Rydberg blockade on a 22-site patch of the triangular lattice, at detuning Δ = 1

22 atoms sit on a triangular grid of spacing 1 (dots are empty):
   1   2   3   4   5   6
 7   8   9  10  11  12  13
  14  15  16  17  18  19
 .   .  20  21  22   .   .
A radius of 1.3 blockades 48 pairs. No such pair may be doubly excited. In units of half the Rabi frequency, H = −Σ σˣᵢ − Δk on the allowed configurations, where k counts excited atoms and Δ = 1. Bound the lowest energy E₀.

Bounds, including those on Hψ/ψ, ⟨k⟩ and the cliques' levels, are rounded outwards (lower ones down, upper ones up). Widths come from the printed bounds.

Keeping the blockade only inside the cliques {1,7}, {2,3,9}, {4,10,11}, {5,6,12}, {8,14,15}, {13,19}, {16,20,21}, {17,18,22} enlarges the space, which can only lower the energy. Each clique is then a superatom whose drive grows as √size, with lowest level −(1 + √(1 + 4×3))/2 > −2.303 and −(1 + √(1 + 4×2))/2 = −2, so E₀ ≥ −6×2.303 − 2×2 = −17.818.

Off-diagonal elements are ≤ 0, so E₀ ≥ min Hψ/ψ for any ψ > 0 (Barta). The N(k) configurations with k excitations leave at most F(k) atoms free to be excited. Take ψ = 0.81ᵏ. Then Hψ/ψ (last column) is lowest for an excited set that leaves the most free:
k | N | such a set | its free atoms | F | −k/0.81 − k − 0.81F ≥
0 | 1 | {} | {1…22} | 22 | −17.82
1 | 22 | {1} | {3,4,5,6,9…22} | 18 | −16.82
2 | 183 | {1,14} | {3,4,5,6,9…13,16…22} | 16 | −17.43
3 | 732 | {1,14,20} | {3,4,5,6,9…13,17,18,19,22} | 13 | −17.24
4 | 1489 | {1,6,14,19} | {3,4,9,10,11,16,17,20,21,22} | 10 | −17.04
5 | 1508 | {1,4,9,14,20} | {6,12,13,17,18,19,22} | 7 | −16.85
6 | 700 | {1,6,14,19,20,22} | {3,4,9,10,11} | 5 | −17.46
7 | 126 | {1,3,6,11,14,19,22} | {16,20} | 2 | −17.27
8 | 6 | {1,3,6,11,14,16,19,22} | {} | 0 | −17.88
So this ψ gives E₀ ≥ −17.88. From above, ψ = 0.8ᵏ weights the rows by N×0.64ᵏ ≈ 1, 14.1, 75.0, 192, 250, 162, 48.1, 5.54, 0.169. The unrounded weights give ⟨k⟩ ≥ 3.849, so E₀ ≤ −(1 + 2/0.8)⟨k⟩ ≤ −13.47.

Now let ψ be any function of k. Barta gives E₀ ≥ −17.16 if every ratio r(k) = ψ(k+1)/ψ(k) has F(k)r(k) ≤ 17.16 − k − k/r(k−1). Rounding each down:
  r(0) = 17.16/22 → 0.78
  r(1) = (17.16 − 1 − 1/0.78)/18 → 0.826
  r(2) = (17.16 − 2 − 2/0.826)/16 → 0.796
  r(3) = (17.16 − 3 − 3/0.796)/13 → 0.799
  r(4) = (17.16 − 4 − 4/0.799)/10 → 0.815
  r(5) = (17.16 − 5 − 5/0.815)/7 → 0.86
  r(6) = (17.16 − 6 − 6/0.86)/5 → 0.836
  r(7) = (17.16 − 7 − 7/0.836)/2 → 0.893
and finally 17.16 − 8 − 8/0.893 ≈ 0.20 ≥ 0. This is a tridiagonal eigenproblem with squared off-diagonals (k+1)F(k) = 22, 36, 48, 52, 50, 42, 35, 16. Rayleigh's upper bound replaces F(k) by its mean (k+1)N(k+1)/N(k), giving 22, 2²×183/22 ≈ 33.3, 3²×732/183 ≈ 36.0, 4²×1489/732 ≈ 32.5, 5²×1508/1489 ≈ 25.3, 6²×700/1508 ≈ 16.7, 7²×126/700 ≈ 8.82, 8²×6/126 ≈ 3.05.

Or each excited atom brings its own factor:
atoms | neighbours | factor | true occupation ≈
1, 6 | 1: {2,7,8} | 1 | 0.52
7, 13 | 7: {1,8,14} | 0.85 | 0.07
14, 19 | 14: {7,8,15} | 1 | 0.56
20, 22 | 20: {15,16,21} | 0.74 | 0.50
2, 5 | 2: {1,3,8,9} | 0.85 | 0.08
3, 4 | 3: {2,4,9,10} | 0.74 | 0.20
21 | 21: {16,17,20,22} | 0.85 | 0.04
15, 18 | 15: {8,9,14,16,20} | 0.85 | 0.03
8, 12 | 8: {1,2,7,9,14,15} | 0.33 | 0.01
9, 11 | 9: {2,3,8,10,15,16} | 0.74 | 0.28
10 | 10: {3,4,9,11,16,17} | 0.85 | 0.05
16, 17 | 16: {9,10,15,17,20,21} | 0.74 | 0.08
Of the 4767 configurations, none is worse than the first of these three:
  {1,4,9,12,14,20,22} excited, none free: −7 − 2/1 − 4/0.74 − 1/0.33 ≥ −17.436
  {1,4,9,12,14,17,20} excited, none free: −7 − 2/1 − 4/0.74 − 1/0.33 ≥ −17.436
  {2,5,7,10,13,15,18,21} excited, none free: −8 − 8/0.85 ≥ −17.412
So E₀ ≥ −17.436, against −17.88 with one factor.

Barta's and Rayleigh's bounds, each optimized separately, with parameters counted after symmetry and widths relative to the 6.241 that driving provably gains below −8:
  ψ(k), from the two tridiagonal eigenvalues (8 parameters): [−17.1518, −13.5404], 58%
  a factor per excited atom (12 parameters): [−17.4004, −14.1347], 52%
  × a function of k (19 parameters, 0.1 s): [−16.2045, −14.1507], 33%
  × a factor per free atom (31 parameters, 0.5 s): [−14.7721, −14.2250], 8.8%
  × pair factors at distance 2 in the blockade graph (58 parameters, 3 s): [−14.5140, −14.2332], 4.5%
  eigenvector (all 4767 configurations): [−14.2411, −14.2410]

Eigenvectors also give E₀ ≥ −13.1265 at Δ = 0.75 and −15.5061 at 1.25. By concavity in Δ, the ground state's ⟨k⟩ lies between 4(14.241 − 13.1265) = 4.458 and 4(15.5061 − 14.241) = 5.0604.